Building Bazley's bound for ¹Σ⁺, ³Σ⁺ and ³Π in BeLiHe⁷⁺ (line with spacings R and 2R, R = 0.8 bohr)

Two electrons move in the continuum around fixed nuclei: He, Be and Li lie on a line in that order, with spacings R and 2R, where R = 0.8. In atomic units Ĥ = h₁ + h₂ + 1/r₁₂, with h = −∇²/2 − 2/r_He − 4/r_Be − 3/r_Li. Energies omit the nuclear repulsion, 8/0.8 + 12/1.6 + 6/2.4 = 20. The point group is C∞v, of whose rotations about the z axis only multiples of 45° are used to sort the states. In each of the sectors ¹Σ⁺ (totally symmetric), ³Σ⁺ and ³Π (transforming like x), the levels are E₀ ≤ E₁ ≤ …, with each multiplet counted once. Which configurations carry the lower bound on E₀?

Bounds are rounded outwards (lower ones down, upper ones up). Gaps and percentages come from the printed numbers.

The states of h below −2.1 are counted by the eigenvalues above 1 of its Birman–Schwinger kernel. Expanding that in 1950 Sturmians, with a bound on the rest, shows that eigenvalue number 26 is at most 0.975, so there are only 25: 9×σ + 5×π + 2×δ + φ. Gaussian orbitals |i⟩ approximate those, and 4×σ + 2×π more, marked °, allow for correlation. Bounds on their residuals prove h ≥ Σ eᵢ|i⟩⟨i| − 2.1(1 − P), where P projects on all 33. These are the main ones used below, with their radius about the centre of charge, their mean inverse distance from each kind of centre (which shows where they sit) and their e:

orbital | √⟨r²⟩ | ⟨1/r_He⟩ | ⟨1/r_Be⟩ | ⟨1/r_Li⟩ | e
1σ | 0.588 | 1.34 | 3.96 | 0.61 | −12.428
2σ | 1.26 | 0.51 | 0.72 | 2.81 | −7.949
3σ | 1.23 | 2.31 | 1.44 | 0.63 | −6.900
1π | 1.12 | 0.93 | 1.23 | 0.59 | −5.434
4σ | 1.2 | 0.71 | 1.26 | 1.00 | −5.025
2π | 1.6 | 0.63 | 0.71 | 0.84 | −3.974
5σ | 1.7 | 0.76 | 0.76 | 0.74 | −3.710
3π | 2.1 | 0.63 | 0.71 | 0.47 | −3.042
4π | 2.1 | 0.57 | 0.57 | 0.60 | −2.708
8σ | 2.5 | 0.42 | 0.60 | 0.58 | −2.620
9σ | 3.1 | 0.42 | 0.44 | 0.43 | −2.153
6π° | 1.6 | 0.82 | 1.60 | 0.66 | −1.450
11σ° | 1.8 | 1.02 | 1.77 | 1.40 | −1.244
12σ° | 1.3 | 2.46 | 1.56 | 1.22 | −0.864
7π° | 1.8 | 0.99 | 1.19 | 0.70 | −0.737
13σ° | 1.5 | 1.11 | 2.88 | 1.07 | −0.586

Without repulsion a configuration has its bare energy, the sum of its e. A state with an electron outside P is only known to lie above −12.428 − 2.1 = −14.528, a ceiling on every bound from these orbitals. Bazley's projection restores part of the repulsion: by Cauchy–Schwarz, 1/r₁₂ is at least the operator that is (Q r₁₂ Q)⁻¹ on a set Q of configurations and 0 elsewhere, so that replacement lowers every level. A bound is set either by an eigenvalue of the matrix inside Q or by something left outside. Q starts from the lowest configuration. Each later step adds the lowest one outside if that holds the bound down, and otherwise the one that gains most at that step. The first few give a certificate: with their bare energies D on a diagonal and a rounded matrix M ≥ Q r₁₂ Q, completing squares in D + M⁻¹ − x leaves as many negative ones as there are eigenvalues below x. That is done with the exact M⁻¹ and shown rounded, without terms under 0.0005, and rounding M and x can leave it a little below the table's row for the same configurations. The conclusions use each table's last row, and not these short certificates.

¹Σ⁺ has 13·14/2 (σ⊗σ) + 7·8/2 (π⊗π) + 2·3/2 (δ⊗δ) + 1·2/2 (φ⊗φ) = 123 configurations. From above, 256 correlated Gaussians give −22.5225, which leaves 2.3335 to recover from bare (1σ)².

added to Q | its bare energy | bound set by | E₀ ≥ | recovered
(1σ)² | −12.428 − 12.428 = −24.856 | Q's matrix | −23.040 | 77.8%
1σ 4σ | −12.428 − 5.025 = −17.453 | Q's matrix | −22.986 | 80.1%
1σ 3σ | −12.428 − 6.900 = −19.328 | Q's matrix | −22.951 | 81.6%
1σ 13σ° | −12.428 − 0.586 = −13.014 | Q's matrix | −22.924 | 82.8%
1σ 8σ | −12.428 − 2.620 = −15.048 | Q's matrix | −22.896 | 84.0%
1σ 12σ° | −12.428 − 0.864 = −13.292 | Q's matrix | −22.877 | 84.8%
1σ 11σ° | −12.428 − 1.244 = −13.672 | Q's matrix | −22.862 | 85.5%
all 123 |  | Q's matrix | −22.726 | 91.3%

For the first three, with x = −22.954:

rows of M | rows of M⁻¹, to four decimals | diagonal of D + M⁻¹ − x
0.551  −0.151  −0.108 | 1.9218  0.2299  0.2242 | 0.0198
−0.151  1.269  −0.007 | 0.2299  0.8156  0.0327 | 6.3166
−0.108  −0.007  0.933 | 0.2242  0.0327  1.0980 | 4.7240

The quadratic form is about 6.317(v₂ + 0.036v₁ + 0.005v₃)² + 4.724(v₃ + 0.047v₁)² + 0.0009v₁². Outside Q nothing is below 1σ 2σ at −20.377, so E₀ ≥ −22.954, against the table's −22.951.

³Σ⁺ has 13·12/2 (σ⊗σ) + 7·6/2 (π⊗π) + 2·1/2 (δ⊗δ) = 100 configurations. From above, 256 correlated Gaussians give −19.7048, which leaves 0.6722 to recover from bare 1σ 2σ.

added to Q | its bare energy | bound set by | E₀ ≥ | recovered
1σ 2σ | −12.428 − 7.949 = −20.377 | Q's matrix | −19.758 | 92.1%
2σ 3σ | −7.949 − 6.900 = −14.849 | Q's matrix | −19.750 | 93.3%
1σ 4σ | −12.428 − 5.025 = −17.453 | Q's matrix | −19.742 | 94.5%
1σ 5σ | −12.428 − 3.710 = −16.138 | Q's matrix | −19.735 | 95.5%
1σ 3σ | −12.428 − 6.900 = −19.328 | Q's matrix | −19.732 | 96.0%
1σ 9σ | −12.428 − 2.153 = −14.581 | Q's matrix | −19.731 | 96.1%
2σ 11σ° | −7.949 − 1.244 = −9.193 | Q's matrix | −19.730 | 96.3%
all 100 |  | Q's matrix | −19.721 | 97.6%

For the first three, with x = −19.743:

rows of M | rows of M⁻¹, to four decimals | diagonal of D + M⁻¹ − x
1.616  −0.228  −0.184 | 0.6380  0.0646  0.0884 | 0.0040
−0.228  2.210  0.031 | 0.0646  0.4592  −0.0018 | 5.3532
−0.184  0.031  1.305 | 0.0884  −0.0018  0.7788 | 3.0688

The quadratic form is about 5.353(v₂ + 0.012v₁)² + 3.069(v₃ + 0.029v₁)² + 0.0007v₁². Outside Q nothing is below 1σ 3σ at −19.328, so E₀ ≥ −19.743, against the table's −19.742.

³Π has 13·7 (σ⊗π) + 7·2 (π⊗δ) + 2·1 (δ⊗φ) = 107 configurations. From above, 256 correlated Gaussians give −16.8373, which leaves 1.0247 to recover from bare 1σ 1π.

added to Q | its bare energy | bound set by | E₀ ≥ | recovered
1σ 1π | −12.428 − 5.434 = −17.862 | Q's matrix | −16.961 | 87.9%
1σ 3π | −12.428 − 3.042 = −15.470 | Q's matrix | −16.939 | 90.1%
1σ 6π° | −12.428 − 1.450 = −13.878 | Q's matrix | −16.923 | 91.6%
1π 4σ | −5.434 − 5.025 = −10.459 | Q's matrix | −16.916 | 92.3%
1σ 2π | −12.428 − 3.974 = −16.402 | Q's matrix | −16.912 | 92.7%
1σ 4π | −12.428 − 2.708 = −15.136 | Q's matrix | −16.908 | 93.1%
1σ 7π° | −12.428 − 0.737 = −13.165 | Q's matrix | −16.903 | 93.6%
all 107 |  | Q's matrix | −16.866 | 97.2%

For the first three, with x = −16.925:

rows of M | rows of M⁻¹, to four decimals | diagonal of D + M⁻¹ − x
1.111  −0.268  −0.119 | 0.9557  0.1665  0.1442 | 0.0187
−0.268  1.955  −0.481 | 0.1665  0.5899  0.2259 | 2.0449
−0.119  −0.481  1.344 | 0.1442  0.2259  0.8376 | 3.8846

The quadratic form is about 3.885(v₃ + 0.037v₁ + 0.058v₂)² + 2.032(v₂ + 0.078v₁)² + 0.0010v₁². Outside Q nothing is below 1σ 2π at −16.402, so E₀ ≥ −16.925, against the table's −16.923.

Taking out of the full Q every configuration with an orbital of one symmetry lowers the bounds by:

orbitals | ¹Σ⁺ | ³Σ⁺ | ³Π
σ | 2.130 (to bare (1σ)²) | 0.656 (to bare 1σ 2σ) | 0.996 (to bare 1σ 1π)
π | 0.049 | 0.002 | 0.996 (to bare 1σ 1π)
δ | under 0.001 | under 0.001 | 0.004
φ | under 0.001 | unused | under 0.001

The full bounds took 31 s. In the vector that attains each (uncertified), the slack comes from the projected repulsion and from replacing h by e. Those two parts reach from the unrounded bound up to that vector's own true energy, and so need not add up to the gap to the Gaussians' upper bound. That gap is also given relative to the ionization energy (the ion's ground energy, from a separate trial function, less this level's upper bound: −12.423 + 22.522 = 10.099 for ¹Σ⁺, −12.423 + 19.704 = 7.281 for ³Σ⁺, −12.423 + 16.837 = 4.414 for ³Π).

sector | leading weights | true − projected repulsion | ⟨h₁ + h₂⟩ − bare | gap
¹Σ⁺ | (1σ)² 0.989, 1σ 3σ 0.0037, 1σ 4σ 0.0036 | 2.2565 − 2.0484 = 0.2081 | 0.0155 | 0.2035 (2.0%)
³Σ⁺ | 1σ 2σ 0.992, 1σ 3σ 0.0054, 1σ 4σ 0.0010 | 0.6499 − 0.6438 = 0.0061 | 0.0104 | 0.0162 (0.22%)
³Π | 1σ 1π 0.981, 1σ 3π 0.0074, 1σ 2π 0.0072 | 0.9751 − 0.9522 = 0.0229 | 0.0112 | 0.0287 (0.65%)